The order of the levels of a one-electron model of Kr

In the continuum in three dimensions, H = −½∇² + V(r) in atomic units, with V(r) = −(1 + 35/(1 + 3.1(e^(1.4r) − 1)))/r. The parameters are round model values. A level's label starts with its number of radial nodes plus ℓ + 1. In what order do the bound levels come, as 36 spin-½ particles fill them, and how short a proof does each step have?

Bounds are rounded outwards (lower ones down, upper ones up), and each staircase's heights away from the curve that it bounds, sometimes with an extra margin. Gaps between levels come from the printed numbers.

At a fixed energy ε, w = √r times the radial function obeys w″ = Qw in the variable ln r, with Q = (ℓ + ½)² + 2r²(V − ε). By Sturm's theorem its zeros count the sector's levels below ε, and raising Q can only remove zeros. So a staircase above Q can prove that one level is below ε, and a staircase below Q that the next is above. The table lists consecutive levels from a validated integration, leaving out the deepest, with the running number of states. It then gives the gap to the next level, between the middles of their intervals and relative to the lower one's binding energy, a separating ε, and the fewest steps found for the two staircases, with at most 60 each and round radii.

level | E between | states | gap | ε | steps
2s | −67.22 and −67.21 | 4 | 8.9% | – | none found
2p | −61.24 and −61.23 | 10 | 84% | −36 | 7 + 6
3s | −9.952 and −9.951 | 12 | 22% | – | none found
3p | −7.732 and −7.731 | 18 | 54% | −4.8 | 16 + 11
3d | −3.578 and −3.577 | 28 | 74% | −2 | 11 + 19
4s | −0.9311 and −0.9310 | 30 | 52% | −0.6 | 38 + 46
4p | −0.4487 and −0.4486 | 36 | 70% | −0.23 | 21 + 17
5s | −0.1333 and −0.1332 | 38 | 35% | – | none found
5p | −0.08692 and −0.08691 | 44 | 33% | – | none found
4d | −0.05867 and −0.05866 | 54 | – | – | –
In this model the 36 particles close the 4p shell, at least 0.315 below 5s.

Two of these pairs of staircases are written out below. On a step of height ±k², let a be k times its length in ln r. Then y = w′/w becomes k(y + k tanh a)/(k + y tanh a) for +k², and k(y − k tan a)/(k + y tan a) for −k². A finite first step starts w at y = k, and the last step adds a zero if it's entered with y < −k. A wall is an infinitely high step, which starts w at zero or ends the count. Each row gives the radius where a step ends, its height (proved in interval arithmetic), a, the new y and the zeros so far. The proof itself uses unrounded a and y.

For 3p < −4.8, Q = 2.25 − 2r + 9.6r² − 700r/(31e^(1.4r) − 21), and a staircase above Q must give at least two zeros:
r | height | a | y | zeros
0.0245 | 2.26 | – | 1.503 | 0
0.041 | 0.66 | 0.4183 | 1.054 | 0
0.056 | −0.24 | 0.1527 | 0.7349 | 0
0.07 | −0.96 | 0.2186 | 0.4433 | 0
0.086 | −1.55 | 0.2563 | 0.1071 | 0
0.105 | −2.16 | 0.2934 | −0.3297 | 0
0.13 | −2.78 | 0.3561 | −1.025 | 0
0.25 | −3.46 | 1.216 | 12.36 | 1
0.44 | −5.23 | 1.293 | 0.2181 | 1
0.53 | −4.52 | 0.3957 | −0.6424 | 1
0.62 | −3.51 | 0.2938 | −1.349 | 1
0.72 | −2.09 | 0.2162 | −2.097 | 1
0.85 | 0.14 | 0.06211 | −3.178 | 1
1.05 | 4.28 | 0.4372 | −6.318 | 1
1.75 | 24.53 | 2.530 | 5.500 | 2
∞ | wall | – | – | 2

For 3d > −4.8, Q = 6.25 − 2r + 9.6r² − 700r/(31e^(1.4r) − 21), and a staircase below Q must give no zeros:
r | height | a | y | zeros
0.087 | 1.8 | – | 1.342 | 0
0.125 | 0.65 | 0.2922 | 1.066 | 0
0.16 | −0.13 | 0.08901 | 0.8183 | 0
0.195 | −0.7 | 0.1655 | 0.5832 | 0
0.24 | −1.19 | 0.2265 | 0.2954 | 0
0.47 | −1.56 | 0.8394 | −0.8677 | 0
0.56 | −1.04 | 0.1787 | −1.243 | 0
0.67 | −0.22 | 0.08412 | −1.651 | 0
0.82 | 1.16 | 0.2176 | −2.116 | 0
1.1 | 3.58 | 0.5558 | −2.664 | 0
∞ | 9.43 | – | k ≈ 3.071 | 0

For 4p < −0.23, Q = 2.25 − 2r + 0.46r² − 700r/(31e^(1.4r) − 21), and a staircase above Q must give at least three zeros:
r | height | a | y | zeros
0.021 | 2.26 | – | 1.503 | 0
0.034 | 0.87 | 0.4494 | 1.129 | 0
0.046 | 0.12 | 0.1047 | 0.8697 | 0
0.058 | −0.51 | 0.1655 | 0.6235 | 0
0.072 | −1.08 | 0.2247 | 0.3394 | 0
0.087 | −1.68 | 0.2453 | 0.01405 | 0
0.105 | −2.26 | 0.2827 | −0.4215 | 0
0.13 | −2.88 | 0.3624 | −1.176 | 0
0.27 | −3.62 | 1.391 | 4.857 | 1
0.37 | −6.05 | 0.7750 | 0.8344 | 1
0.74 | −6.77 | 1.804 | −33.46 | 1
1.2 | −5.26 | 1.109 | 1.345 | 2
1.45 | −4.4 | 0.3970 | 0.3673 | 2
1.7 | −3.61 | 0.3022 | −0.2123 | 2
1.95 | −2.9 | 0.2336 | −0.6365 | 2
2.3 | −2.04 | 0.2358 | −1.097 | 2
2.75 | −1.11 | 0.1883 | −1.619 | 2
3.5 | 0.3 | 0.1321 | −2.529 | 2
4.7 | 2.87 | 0.4994 | −5.617 | 2
8.2 | 16.78 | 2.280 | 4.683 | 3
∞ | wall | – | – | 3

For 5s > −0.23, Q = 0.25 − 2r + 0.46r² − 700r/(31e^(1.4r) − 21), and a staircase below Q must give at most four zeros:
r | height | a | y | zeros
0.0018 | 0.12 | – | 0.3464 | 0
0.0045 | −0.07 | 0.2424 | 0.2123 | 0
0.0077 | −0.29 | 0.2893 | 0.04653 | 0
0.0115 | −0.54 | 0.2948 | −0.1732 | 0
0.016 | −0.83 | 0.3009 | −0.4845 | 0
0.0225 | −1.23 | 0.3781 | −1.119 | 0
0.034 | −1.89 | 0.5676 | −4.150 | 0
0.09 | −4.38 | 2.037 | 0.001312 | 1
0.13 | −5.63 | 0.8725 | −2.824 | 1
0.3 | −8.33 | 2.414 | −0.1341 | 2
1.7 | −9.1 | 5.233 | 4.762 | 4
2.3 | −5.62 | 0.7166 | 0.9808 | 4
2.95 | −4.05 | 0.5009 | −0.09547 | 4
3.8 | −2.74 | 0.4191 | −0.8549 | 4
5 | −1.13 | 0.2917 | −1.548 | 4
7.2 | 1.64 | 0.4670 | −2.092 | 4
∞ | 9.68 | – | k ≈ 3.111 | 4